Two unequal rooms joined by two doors

The hard box 0 < x < 19, 0 < y < 11 has a thin hard wall at x = 11, open for 0 < y < 2 and 9 < y < 10. Bound the lowest levels of the continuum −∇².

Bounds, including those on the lowest level's shift, are rounded outwards (lower ones down, upper ones up). Gaps, percentages and the shift come from the printed numbers.

Without the wall, the first levels are 482π²/43681 = 0.1089 and 845π²/43681 = 0.1909. With the doors shut, the first is 2π²/121 = 0.16313396. At energy E, the mode sin qy with q = mπ/11 has κ = √(q² − E), and with unit value at the wall and zero at both ends, its slope drops there by D = κ(coth 11κ + coth 8κ).

Weinstein's method lowers the levels by relaxing ψ = 0 on the wall to the single condition ∫gψ dy = 0. Take g = 6 on (2, 2.25), 5 on (2.25, 8.75), 5 on (8.75, 9), 4 on (10, 10.25) and 1 on (10.25, 11), so that G = ∫g sin qy dy = [6 cos(2q) − cos(9q/4) − 5 cos(9q) + 4 cos(10q) − 3 cos(41q/4) − cos(11q)]/q. At E = 0.162:

m | κ | D | G | G²/D ≤
1 | 0.2836072i | −13.178 | 29.9255 | −67.95
2 | 0.4053 | 0.8119 | −0.403 | 0.21
3 | 0.7564 | 1.513 | −0.506 | 0.17
4 | 1.069 | 2.138 | −0.977 | 0.45
5 | 1.370 | 2.740 | −5.384 | 10.58
6 | 1.6657 | 3.331 | −1.528 | 0.71
7 | 1.9583 | 3.917 | −2.058 | 1.09
8 | 2.249 | 4.498 | −1.641 | 0.60
9 | 2.5387 | 5.077 | 2.727 | 1.47
10 | 2.8275 | 5.655 | −1.178 | 0.25

The later terms add at most 5.56, for a total of at most −46.86. A negative total means that the constraint removes the one level below E, so λ₁ ≥ 0.162. From above, let ψ solve −∇²ψ = Eψ in each room. Across the doors it is piecewise linear, with 0 at the ends and 5 at 1, 6 at 1.5 and 5 at 9.5. Its transform is F = [3 sin(q) + 14 sin(3q/2) − 12 sin(2q) − 10 sin(9q) + 20 sin(19q/2) − 10 sin(10q)]/q². At E = 0.163:

m | κ | D | F | F²D ≤
1 | 0.2853647i | −110.8 | 3.162 | −1107
2 | 0.40406 | 0.8095 | 2.068 | 4
3 | 0.7557 | 1.511 | 7.569 | 87
4 | 1.0687 | 2.137 | 3.352 | 25
5 | 1.3697 | 2.739 | 7.589 | 158
6 | 1.6654 | 3.331 | 3.469 | 41
7 | 1.958 | 3.916 | 3.777 | 56
8 | 2.249 | 4.498 | 2.585 | 31
9 | 2.5385 | 5.077 | −0.914 | 5
10 | 2.8273 | 5.655 | 1.251 | 9

The later terms add at most 283, for a total of at most −408. This has the sign of ∫|∇ψ|² − Eψ², so λ₁ ≤ 0.163. With several functions of each kind the sums become matrices, whose negative eigenvalues count the levels. The first row below starts afresh, with a constant g on each piece of wall and a single hat function in each door, and later rows subdivide these, most finely near the wall's tips.

functions g, ψ | λ₁ | λ₂ | λ₃ | λ₄ | λ₁'s gap/shift | time
2, 2 | 0.16276 to 0.16296 | 0.2348 to 0.2354 | 0.359 to 0.407 | 0.4063 to 0.4074 | 75% | 0.1 s
9, 6 | 0.162807 to 0.162891 | 0.2349 to 0.2352 | 0.4060 to 0.4066 | 0.4067 to 0.4073 | 31% | 0.1 s
18, 13 | 0.162858 to 0.162873 | 0.2350 to 0.2351 | 0.4063 to 0.4065 | 0.4070 to 0.4072 | 5.6% | 0.2 s
37, 30 | 0.1628652 to 0.1628669 | 0.2350 to 0.2351 | 0.4063 to 0.4065 | 0.4071 to 0.4072 | 0.64% | 0.4 s

The shift of λ₁ from the shut room is 0.0002670 to 0.0002688, and the table divides by the first. That is 0.5% of what removing the wall would give, with 27% of it open.